Binary alloy on the body-centred tetragonal lattice, with V₁, V₂, V₃ and W

The infinite body-centred tetragonal lattice consists of the integer points (x, y, z) with all three coordinates even or all odd, with metric R² = x² + y² + 3z². Each site has an occupation n = 0 or 1, and H = Σ V nᵢnⱼ + Σ W nᵢnⱼnₖ, counting each pair once, with couplings labelled by symmetry class. A solute atom has n = 1, and a host atom n = 0. W acts on every image of the triangle (0,0,0), (2,0,0), (1,1,1) (8 per site).

class | R² | example | pairs per site
1 | 4 | (0,0,0) to (2,0,0) | 2
2 | 5 | (0,0,0) to (1,1,1) | 4
3 | 8 | (0,0,0) to (2,2,0) | 2

Bound the least energy per site E₀ at each concentration θ from 0 to 1, for (V₁, V₂, V₃, W) = (4, 2, 1, 2), (3, 1, 1, 1), (5, −2, 3, 2) and (3, 3, 2, 1).

With spatial averages θ = ⟨n⟩, P = ⟨nᵢnⱼ⟩ and T = ⟨nᵢnⱼnₖ⟩, the energy per site is E = 2V₁P₁ + 4V₂P₂ + 2V₃P₃ + 8WT. An inequality that holds in every state of a small cluster can be averaged over all the cluster's symmetry images. That makes it a linear constraint on these moments in any configuration, periodic or not. Below, a, b, c, … are the values on a cluster's sites, in order, and brackets give the classes of their pairs. Coexisting domains of two structures attain the chord between their points (θ, E). Kanamori's method proves a chord to be E₀ by writing E minus the chord as a sum of nonnegative terms.

For (4, 2, 1, 2), E = 8P₁ + 8P₂ + 2P₃ + 16T. A search of periodic cells suggests these structures, with moments (θ, P₁, P₂, P₃, T):
I: the pure host; (0, 0, 0, 0, 0); E = 0
II: solute atoms only where 2x + y ≡ 0 mod 5 (5-site cell, space group I4/m); (1/5, 0, 0, 0, 0); E = 0
III: solute atoms only where 3x − y ≡ 0 mod 8 (4-site cell, space group Immm); (1/4, 0, 0, 1/8, 0); E = 1/4
IV: solute atoms only where x + y + z ≡ 0 mod 3 (3-site cell, space group C2/m); (1/3, 0, 1/12, 1/6, 0); E = 1
V: solute atoms only where x − y ≡ 0 mod 4 (2-site cell, space group Cmmm); (1/2, 0, 1/4, 1/2, 0); E = 3
VI: host atoms only where x + y + z ≡ 0 mod 3 (3-site cell, space group C2/m); (2/3, 1/3, 5/12, 1/2, 1/6); E = 29/3
VII: host atoms only where 3x − y ≡ 0 mod 8 (4-site cell, space group Immm); (3/4, 1/2, 1/2, 5/8, 1/4); E = 53/4
VIII: host atoms only where 2x + y ≡ 0 mod 5 (5-site cell, space group I4/m); (4/5, 3/5, 3/5, 3/5, 2/5); E = 86/5
IX: the pure solute; (1, 1, 1, 1, 1); E = 34

Chord I–II is exact, as E = 8P₁ + 8P₂ + 2P₃ + 16T ≥ 0.
On the 5-site cluster a (0,0,0), b (2,0,0), c (0,2,0), d (2,2,0), e (1,1,1) [ab, ac, bd, cd in class 1; ae, be, ce, de in 2; ad, bc in 3], the integer N = a+b+c+d+e has ⟨N⟩ = 5θ and ⟨N²⟩ = 5θ + 8P₁ + 8P₂ + 4P₃, so (N−1)(N−2) ≥ 0 gives L₁ = 1 − 5θ + 4P₁ + 4P₂ + 2P₃ ≥ 0.
Chord II–III is exact, as E − (5θ − 1) = L₁ + 4P₁ + 4P₂ + 16T ≥ 0.
On the tetrahedron a (0,0,0), b (2,0,0), c (1,−1,1), d (1,1,1) [ab, cd in 1; ac, ad, bc, bd in 2], N = a+b+c+d has ⟨N⟩ = 4θ and ⟨N²⟩ = 4θ + 4P₁ + 8P₂, so (N−1)(N−2) ≥ 0 gives L₂ = 1 − 4θ + 2P₁ + 4P₂ ≥ 0.
Chord III–IV is exact, as E − (9θ − 2) = L₁ + L₂ + 2P₁ + 16T ≥ 0.
On the square a (0,0,0), b (2,0,0), c (0,2,0), d (2,2,0) [ab, ac, bd, cd in 1; ad, bc in 3], N = a+b+c+d has ⟨N⟩ = 4θ and ⟨N²⟩ = 4θ + 8P₁ + 4P₃, so (N−1)(N−2) ≥ 0 gives L₃ = 1 − 4θ + 4P₁ + 2P₃ ≥ 0.
Chord IV–V is exact, as E − (12θ − 3) = 2L₂ + L₃ + 16T ≥ 0.
On (0,0,0), (2,0,0), (1,1,1) [ab in 1; ac, bc in 2; abc in T], L₄ = ⟨(1−a)(1−b)(1−c)⟩ = 1 − 3θ + P₁ + 2P₂ − T ≥ 0.
On the sites of L₃, N = a+b+c+d has ⟨N⟩ = 4θ and ⟨N²⟩ = 4θ + 8P₁ + 4P₃, so (N−2)(N−3) ≥ 0 gives L₅ = 3 − 8θ + 4P₁ + 2P₃ ≥ 0.
On the tetrahedron a (0,0,0), b (2,0,0), c (1,−1,1), d (1,1,1), add these lines, whose means follow the arrows:
  a + b + c + d → 4θ
  −2(ab + cd) → −4P₁
  −2(ac + ad + bc + bd) → −8P₂
  3(abc + abd + acd + bcd) → 12T
Over 2⁴ states the least sum is 0, so L₆ = θ − P₁ − 2P₂ + 3T ≥ 0.
Chord V–VI is exact, as E − (40θ − 17) = 14L₄ + L₅ + 10L₆ ≥ 0.
On (0,0,0), (2,0,0) [in class 1], L₇ = ⟨(1−a)(1−b)⟩ = 1 − 2θ + P₁ ≥ 0.
On the sites of L₁, N = a+b+c+d+e has ⟨N⟩ = 5θ and ⟨N²⟩ = 5θ + 8P₁ + 8P₂ + 4P₃, so (N−3)(N−4) ≥ 0 gives L₈ = 6 − 15θ + 4P₁ + 4P₂ + 2P₃ ≥ 0.
Chord VI–VII is exact, as E − (43θ − 19) = 11L₄ + 9L₆ + 2L₇ + L₈ ≥ 0.
On the sites of L₄, ⟨a(1−b)(1−c) + b(1−a)(1−c)⟩ = 2θ − 2P₁ − 2P₂ + 2T, so L₉ = θ − P₁ − P₂ + T ≥ 0.
Chord VII–VIII is exact, as E − (79θ − 46) = 20L₄ + 20L₇ + L₈ + 36L₉ ≥ 0.
On (0,0,0), (2,2,0) [in class 3], L₁₀ = ⟨(1−a)(1−b)⟩ = 1 − 2θ + P₃ ≥ 0.
Chord VIII–IX is exact, as E − (84θ − 50) = 24L₄ + 24L₇ + 40L₉ + 2L₁₀ ≥ 0.

The formation energies E − 34θ are −34/5 (II), −33/4 (III), −31/3 (IV), −14 (V), −13 (VI), −49/4 (VII) and −10 (VIII). A linear program at fixed θ also bounds E₀, starting from the range that the one-site moment leaves each term alone (Fréchet's inequalities). The table gives its bound at the θ of II, III, IV, V, VI, VII and VIII as larger clusters are admitted, and the worst gap there, relative to the 29/8 by which VII beats a random arrangement with the same θ, which has E = 135/8.

θ | 1/5 | 1/4 | 1/3 | 1/2 | 2/3 | 3/4 | 4/5 | gap
each term alone (Fréchet) | 0 | 0 | 0 | 0 | 6 | 13 | 86/5 | 101%
plus L on ≤ 3 sites | 0 | 0 | 0 | 2 | 6 | 13 | 86/5 | 101%
plus L on ≤ 4 sites | 0 | 0 | 1 | 3 | 29/3 | 13 | 86/5 | 6.9%
plus L on ≤ 5 sites | 0 | 1/4 | 1 | 3 | 29/3 | 53/4 | 86/5 | 0

For (3, 1, 1, 1), E = 6P₁ + 4P₂ + 2P₃ + 8T. The candidates are:
I: θ = 0, E = 0
II: θ = 1/5, E = 0
IV: θ = 1/3, E = 2/3
V: θ = 1/2, E = 2
VI: θ = 2/3, E = 6
VII: θ = 3/4, E = 33/4
VIII: θ = 4/5, E = 52/5
IX: θ = 1, E = 20

Chord I–II is exact, as E = 6P₁ + 4P₂ + 2P₃ + 8T ≥ 0.
Chord II–IV is exact, as E − (5θ − 1) = L₁ + 2P₁ + 8T ≥ 0.
Chord IV–V is exact, as E − (8θ − 2) = L₂ + L₃ + 8T ≥ 0.
Chord V–VI is exact, as E − (24θ − 10) = 7L₄ + L₅ + 5L₆ ≥ 0.
Chord VI–VII is exact, as E − (27θ − 12) = 4L₄ + 4L₆ + 2L₇ + L₈ ≥ 0.
Chord VII–VIII is exact, as E − (43θ − 24) = 8L₄ + 10L₇ + L₈ + 16L₉ ≥ 0.
Chord VIII–IX is exact, as E − (48θ − 28) = 12L₄ + 14L₇ + 20L₉ + 2L₁₀ ≥ 0.
The formation energies E − 20θ are −4 (II), −6 (IV), −8 (V), −22/3 (VI), −27/4 (VII) and −28/5 (VIII).

For (5, −2, 3, 2), E = 10P₁ − 8P₂ + 6P₃ + 16T. The candidates are:
I: θ = 0, E = 0
X: solute atoms only at (0,0,0), with periods (1,1,1), (3,−1,−1), (−1,3,−1) (4-site cell, space group C2/m); (1/4, 0, 1/16, 0, 0); E = −1/2
XI: solute atoms only where x − y ≡ 0 mod 3 (3-site cell, space group Fmmm); (1/3, 0, 1/6, 1/6, 0); E = −1/3
V: θ = 1/2, E = 1
VI: θ = 2/3, E = 17/3
VII: θ = 3/4, E = 35/4
VIII: θ = 4/5, E = 56/5
IX: θ = 1, E = 24

On a (0,0,0), b (2,0,0), c (0,2,0), d (2,2,0), e (1,1,1), add:
  e → θ
  −(ae + be + ce + de) → −4P₂
  ad + bc → 2P₃
  abe + ace + bde + cde → 4T
Over 2⁵ states the least sum is 0, so L₁₁ = θ − 4P₂ + 2P₃ + 4T ≥ 0.
Chord I–X is exact, as E + 2θ = 2L₁₁ + 10P₁ + 2P₃ + 8T ≥ 0.
Chord X–XI is exact, as E − (2θ − 1) = L₃ + 2L₁₁ + 6P₁ + 8T ≥ 0.
Chord XI–V is exact, as E − (8θ − 3) = 3L₃ + 4L₆ + 2P₁ + 4T ≥ 0.
Chord V–VI is exact, as E − (28θ − 13) = 2L₄ + 3L₅ + 6L₆ + 2L₇ ≥ 0.
On (0,0,0), (2,0,0), (1,1,1) [ac, bc in class 2; abc in T], L₁₂ = ⟨c(1−a)(1−b)⟩ = θ − 2P₂ + T ≥ 0.
Chord VI–VII is exact, as E − (37θ − 19) = 3L₆ + L₇ + 3L₈ + 7L₁₂ ≥ 0.
Chord VII–VIII is exact, as E − (49θ − 28) = 10L₇ + 3L₈ + 12L₉ + 4L₁₂ ≥ 0.
Chord VIII–IX is exact, as E − (64θ − 40) = 8L₄ + 26L₇ + 24L₉ + 6L₁₀ ≥ 0.
The formation energies E − 24θ are −13/2 (X), −25/3 (XI), −11 (V), −31/3 (VI), −37/4 (VII) and −8 (VIII). At θ = 1/2 the linear program's bound, with Fréchet's inequalities always kept, drops from 1 to 3/4 without L₆. No other single L matters there.

For (3, 3, 2, 1), E = 6P₁ + 12P₂ + 4P₃ + 8T. The candidates are:
I: θ = 0, E = 0
II: θ = 1/5, E = 0
XII: solute atoms only where y ≡ 0 mod 3 (3-site cell, space group Immm); (1/3, 1/6, 0, 0, 0); E = 1
XIII: solute atoms only where 3x − y ≡ 0, 2 mod 8 (4-site cell, space group Imma); (1/2, 1/4, 1/8, 1/4, 0); E = 4
XIV: host atoms only where y ≡ 0 mod 3 (3-site cell, space group Immm); (2/3, 1/2, 1/3, 1/3, 1/6); E = 29/3
VII: θ = 3/4, E = 27/2
VIII: θ = 4/5, E = 82/5
IX: θ = 1, E = 30

Chord I–II is exact, as E = 6P₁ + 12P₂ + 4P₃ + 8T ≥ 0.
Chord II–XII is exact, as E − ((15/2)θ − 3/2) = (3/2)L₁ + 6P₂ + P₃ + 8T ≥ 0.
On a (0,−2,0), b (−2,0,0), c (0,0,0), d (2,0,0), e (0,2,0), f (−1,−1,1), g (1,−1,1), k (−1,1,1), l (1,1,1), add:
  −(f + g + k + l) − 2(a + b + c + d + e) → −14θ
  ac + bc + cd + ce → 4P₁
  af + ag + bf + bk + dg + dl + ek + el → 8P₂
  ab + ad + be + de → 4P₃
  cfg + cfk + cgl + ckl → 4T
Over 2⁹ states the least sum is −4, so L₁₃ = 2 − 7θ + 2P₁ + 4P₂ + 2P₃ + 2T ≥ 0.
Chord XII–XIII is exact, as E − (18θ − 5) = L₂ + 2L₁₃ + 4T ≥ 0.
On the sites of L₁, N = a+b+c+d+2e has ⟨N⟩ = 6θ and ⟨N²⟩ = 8θ + 8P₁ + 16P₂ + 4P₃, so (N−3)(N−4) ≥ 0 gives L₁₄ = 6 − 17θ + 4P₁ + 8P₂ + 2P₃ ≥ 0.
Chord XIII–XIV is exact, as E − (34θ − 13) = L₄ + 3L₆ + 2L₁₄ ≥ 0.
Chord XIV–VII is exact, as E − (46θ − 21) = 9L₄ + 3L₆ + 2L₈ + 8L₉ ≥ 0.
Chord VII–VIII is exact, as E − (58θ − 30) = 12L₄ + 6L₇ + 2L₈ + 20L₉ ≥ 0.
Chord VIII–IX is exact, as E − (68θ − 38) = 20L₄ + 14L₇ + 28L₉ + 4L₁₀ ≥ 0.
The formation energies E − 30θ are −6 (II), −9 (XII), −11 (XIII), −31/3 (XIV), −9 (VII) and −38/5 (VIII).

The searches whose results were kept took 2 s.